A wire network of nine cells at flux 1/3 per square

· · · 1 ·
2 3 3 4 5
· 6 6 7 ·
8 9 · · ·

Equal digits mark the unit squares of one cell, and thin wires follow the cells' outlines. With f = 1/3 flux quanta per square, bound the lowest eigenvalue λ of (−i d/ds − a)², where a is the vector potential along a wire and junctions are Kirchhoff. In a superconductor, λ sets the Little–Parks shift of Tc.

Bounds are rounded outwards (lower ones down, upper ones up). Percentages come from the printed bounds.

From the picture's lower left corner, the junctions are at A(1, 3), B(3, 3), C(4, 3), D(1, 2), E(3, 2), F(4, 2), G(1, 1), H(2, 1), I(3, 1), J(1, 0). A ring of length P whose flux is δ from an integer costs at least (2πδ/P)². Share out each wire's kinetic energy among rings:

cells enclosed | wires | P | flux | level | share | share×level ≥
1 | BC BC′ | 4 | 1/3 | π²/36 | 1/3 | 0.0913
2 | AD AD′ | 4 | 1/3 | π²/36 | 1/3 | 0.0913
3 | AB AD BE DE | 6 | 2/3 | π²/81 | 1/2 | 0.0609
5 | CF CF′ | 4 | 1/3 | π²/36 | 1/3 | 0.0913
6 | DE DG EI GH HI | 6 | 2/3 | π²/81 | 1/2 | 0.0609
7 | EF EI FI | 4 | 1/3 | π²/36 | 1/3 | 0.0913
8 | GJ GJ′ | 4 | 1/3 | π²/36 | 1/3 | 0.0913
9 | GH GJ HJ | 4 | 1/3 | π²/36 | 1/3 | 0.0913
3, 6 | AB AD BE DG EI GH HI | 8 | 4/3 | π²/144 | 1/6 | 0.0114
2, 3, 6, 7, 9 | AB AD′ BE DG EF FI GJ HI HJ | 14 | 7/3 | π²/441 | 1/3 | 0.0074

No wire's shares may exceed 1 in all, and each wire collects share×level from every ring through it. The phase θ is for later.

wire | cells beside it | ℓ | θ = 2πf∫x dy | share used | cost per probability
AB | 3 | 2 | 0 | 1 | 0.0609 + 0.0114 + 0.0074 = 0.0797
AD | 2, 3 | 1 | −2π/3 | 1 | 0.0913 + 0.0609 + 0.0114 = 0.1636
AD′ | 2 | 3 | 0 | 2/3 | 0.0913 + 0.0074 = 0.0987
BC | 1, 4 | 1 | 0 | 1/3 | 0.0913
BC′ | 1 | 3 | −2π/3 | 1/3 | 0.0913
BE | 3, 4 | 1 | −2π | 1 | 0.0609 + 0.0114 + 0.0074 = 0.0797
CF | 4, 5 | 1 | −8π/3 | 1/3 | 0.0913
CF′ | 5 | 3 | −10π/3 | 1/3 | 0.0913
DE | 3, 6 | 2 | 0 | 1 | 0.0609 + 0.0609 = 0.1218
DG | 6 | 1 | −2π/3 | 1 | 0.0609 + 0.0114 + 0.0074 = 0.0797
EF | 4, 7 | 1 | 0 | 2/3 | 0.0913 + 0.0074 = 0.0987
EI | 6, 7 | 1 | −2π | 1 | 0.0609 + 0.0913 + 0.0114 = 0.1636
FI | 7 | 2 | −8π/3 | 2/3 | 0.0913 + 0.0074 = 0.0987
GH | 6, 9 | 1 | 0 | 1 | 0.0609 + 0.0913 + 0.0114 = 0.1636
GJ | 8, 9 | 1 | −2π/3 | 1 | 0.0913 + 0.0913 + 0.0074 = 0.1900
GJ′ | 8 | 3 | 0 | 1/3 | 0.0913
HI | 6 | 1 | 0 | 1 | 0.0609 + 0.0114 + 0.0074 = 0.0797
HJ | 9 | 2 | −4π/3 | 2/3 | 0.0913 + 0.0074 = 0.0987

The cheapest wire bounds the whole, so λ ≥ 0.0797, set by AB, BE, DG and HI. From above, London's trial state has constant modulus. If its phase winds (0, 0, 1, 1, 0, 1, 0, 0, 0) times around the cells, its loop currents 2πj obey Kirchhoff's equations, with lengths as resistances and winding − flux as the source:

4j₁ − j₄ = −1/3
4j₂ − j₃ = −1/3
−j₂ + 6j₃ − j₄ − 2j₆ = 1 − 2/3
−j₁ − j₃ + 4j₄ − j₅ − j₇ = 1 − 1/3
−j₄ + 4j₅ = −1/3
−2j₃ + 6j₆ − j₇ − j₉ = 1 − 2/3
−j₄ − j₆ + 4j₇ = −1/3
4j₈ − j₉ = −1/3
−j₆ − j₈ + 4j₉ = −1/3

Thus j ≈ (−0.04266, −0.05952, 0.09525, 0.16270, −0.04266, 0.06749, −0.02579, −0.10661, −0.09311), and Σj×(right side) ≈ 0.28616. Times 4π², over the total length 30, this gives λ ≤ 0.3766. The windings (0, 0, 1, 0, 0, 1, 0, 0, 0) give the next-lowest value, 0.3868.

Solving on each wire gives an exact count. The levels below k² number Σ⌊kℓ/π⌋ plus the negative pivots of the Hermitian matrix with diagonal Σ cot kℓ and off-diagonals −Σexp(iθ)/sin kℓ.

Here every kℓ is below π, so only the pivots count.

k | pivots, A to J | count
0.5482 | 2.08, 3.11, 2.24, 2.02, 2.82, 2.05, 2.32, 2.20, 0.902, 0.0022 | 0
0.5483 | 2.08, 3.11, 2.24, 2.02, 2.82, 2.05, 2.31, 2.20, 0.899, −0.0063 | 1

The count gives 0.30052 ≤ λ ≤ 0.30064. The rings reach 27% of that upper bound, and London's exceeds it by 25%.

The three methods at this and other fields:

flux f | rings' bound, best shares | λ | London's bound | windings
1/12 | 0.0342 | 0.0634 to 0.0635 | 0.0649 | (0, 0, 0, 0, 0, 0, 0, 0, 0)
1/6 | 0.0901 | 0.146 to 0.147 | 0.183 | (0, 0, 1, 0, 0, 0, 0, 0, 0)
1/4 | 0.122 | 0.231 to 0.232 | 0.291 | (0, 0, 1, 0, 0, 1, 0, 0, 0)
1/3 | 0.0823 | 0.30052 to 0.30064 | 0.377 | (0, 0, 1, 1, 0, 1, 0, 0, 0)
5/12 | 0.0503 | 0.320 to 0.321 | 0.403 | (0, 0, 1, 1, 0, 1, 0, 1, 0)
1/2 | 0.126 | 0.337 to 0.338 | 0.470 | (0, 0, 1, 1, 0, 1, 0, 0, 1)